The monomer–dimer gas on a three-dimensional net with coordination 4, 5, 6 and 7

The infinite net has sites A, B, C and D in each cell (r₁,r₂,r₃). The bonds are A–B, A–B(1,0,0), A–B(0,−1,0), A–B(1,−1,0), A–C(0,1,−1), A–D, B–C, B–C(0,1,0), B–D(−1,0,−1), C–D, C–D(−1,0,0) and their translates, where a bare letter means cell 0. Dimers cover bonds, no two sharing a site, with activity z = 2. Bound the pressure p = lim (ln Z)/N per site.

Bounds are rounded outwards (lower ones down, upper ones up), and the gaps between them come from the printed numbers.

By Heilmann–Lieb the matching polynomial's roots are real, with squares x ≤ 4(7 − 1) = 24. So p is the mean of g(x) = ½ ln(1 + 2x), whose derivatives alternate in sign. By Godsil, ⟨xᵏ⟩ counts closed walks of length 2k on the tree of self-avoiding paths.

From A, the paths of 1, 2, … steps number 6, 31, 136, 620, 2826, and the closed walks of 2, 4, … steps 6, 6² + 4×6 + 4 + 3 = 67, 6³ + 2×6×31 + 4×6² + 4² + 3² + 136 = 893, then 12938 and 196911.
From B, the paths of 1, 2, … steps number 7, 31, 147, 652, 2978, and the closed walks of 2, 4, … steps 7, 7² + 4×5 + 2×4 + 3 = 80, 7³ + 2×7×31 + 4×5² + 2×4² + 3² + 147 = 1065, then 15355 and 232646.
From C, the paths of 1, 2, … steps number 5, 23, 111, 518, 2336, and the closed walks of 2, 4, … steps 5, 5² + 5 + 2×6 + 2×3 = 48, 5³ + 2×5×23 + 5² + 2×6² + 2×3² + 111 = 581, then 7923 and 115942.
From D, the paths of 1, 2, … steps number 4, 19, 96, 440, 2012, and the closed walks of 2, 4, … steps 4, 4² + 5 + 6 + 2×4 = 35, 4³ + 2×4×19 + 5² + 6² + 2×4² + 96 = 405, then 5390 and 77743.
With eight rings of 4 bonds per cell, the mean first departs from that on the tree of all non-reversing paths at k = 4: 20835/2 − 8×8/4 = 20803/2.

For k = 0, 1, …, the moments mₖ = ⟨xᵏ⟩ begin 1, 11/2, 115/2, 736, 20803/2, 311621/2, 2424764, 77527615/2. The means of (24 − x)xᵏ begin 37/2, 149/2, 644, 14525/2, 187651/2, 1314688.

A Gauss, Radau or Lobatto rule replaces the spectrum by a few weighted nodes with the same moments up to order K, fixing none, one or both ends of x's range as nodes. The others are the roots of a polynomial that is orthogonal under the weight which vanishes at those ends. The rule integrates a Hermite interpolant of g, whose remainder has one sign, so rules with a node at 0 give lower bounds and the others upper bounds.
K = 1: Lobatto gives (37/48) g(0) + (11/48) g(24), so p ≥ 0.445.
   Gauss gives g(11/2), so p ≤ 1.243.
K = 2: Radau gives (109/230) g(0) + (121/230) g(115/11), so p ≥ 0.811.
   Radau gives 0.9263 g(149/37) + (109/1478) g(24) ≈ 1.020 + 0.144, so p ≤ 1.164.
K = 3: Lobatto gives 0.4117 g(0) + 0.5613 g(1288/149) + 0.02702 g(24) ≈ 0 + 0.8156 + 0.0526, so p ≥ 0.868.
   Gauss, from the roots of 109x² − 1679x + 2967, gives 0.6943 g(2.036) + 0.3057 g(13.37) ≈ 0.564 + 0.508, so p ≤ 1.072.
K = 4: Radau, from the roots of 989x² − 19851x + 75187, gives 0.3042 g(0) + 0.4971 g(5.066) + 0.1987 g(15.01) ≈ 0 + 0.599 + 0.341, so p ≥ 0.940.
   Radau, from the roots of 8485x² − 115171x + 168427, gives 0.6375 g(1.667) + 0.35256 g(11.906) + 0.009981 g(24) ≈ 0.4674 + 0.5661 + 0.0194, so p ≤ 1.053.
K = 5: Lobatto, from the roots of 168427x² − 3083933x + 10239621, gives 0.2773 g(0) + 0.481566 g(4.35715) + 0.23743 g(13.953) + 0.003703 g(24) ≈ 0 + 0.5474 + 0.3994 + 0.0072, so p ≥ 0.954.
   Gauss, from the roots of 11437x³ − 283823x² + 1705311x − 1477020, gives 0.50727 g(1.038) + 0.35387 g(7.775) + 0.13886 g(16.00) ≈ 0.285 + 0.497 + 0.243, so p ≤ 1.025.

Gaps are relative to the last row's midpoint, p ≈ 0.995, and K = 9 is skipped.
K | p ≥ | p ≤ | gap/p
6 | 0.975 | 1.018 | 4.3%
7 | 0.979 | 1.008 | 2.9%
8 | 0.987 | 1.005 | 1.8%
10 | 0.9920 | 0.9996 | 0.76%
11 | 0.9927 | 0.9978 | 0.51%
These rules and 11 exact moments took 4 s. The Mayer series begins 11/2 − 115/2 + 2944/3 − 20803 ≈ −19874, with growing terms. At K = 8, knowing only x ≤ 48 gives p ≤ 1.007, and having no ceiling p ≤ 1.008, which multiply the gap by 1.1 and 1.2.

The covered share of the sites is ρ = ⟨zx/(1 + zx)⟩. Its derivatives in x alternate too, and the rules without the top node are Padé approximants. These are the first few.
ρ ≤ 11z/(2 + 11z) ≤ 0.9167
ρ ≥ 121z/(22 + 230z) ≥ 0.5020
ρ ≤ (1199z + 5934z²)/(218 + 3358z + 5934z²) ≤ 0.8522
ρ ≥ (10879z + 104626z²)/(1978 + 39702z + 150374z²) ≥ 0.6447
ρ ≤ (125807z + 1806798z² + 2954040z³)/(22874 + 567646z + 3410622z² + 2954040z³) ≤ 0.8095
K = 11 gives 0.741 ≤ ρ ≤ 0.762. The Bethe approximation, which ignores rings, gives p ≈ 0.9943, and that is not excluded by the bounds.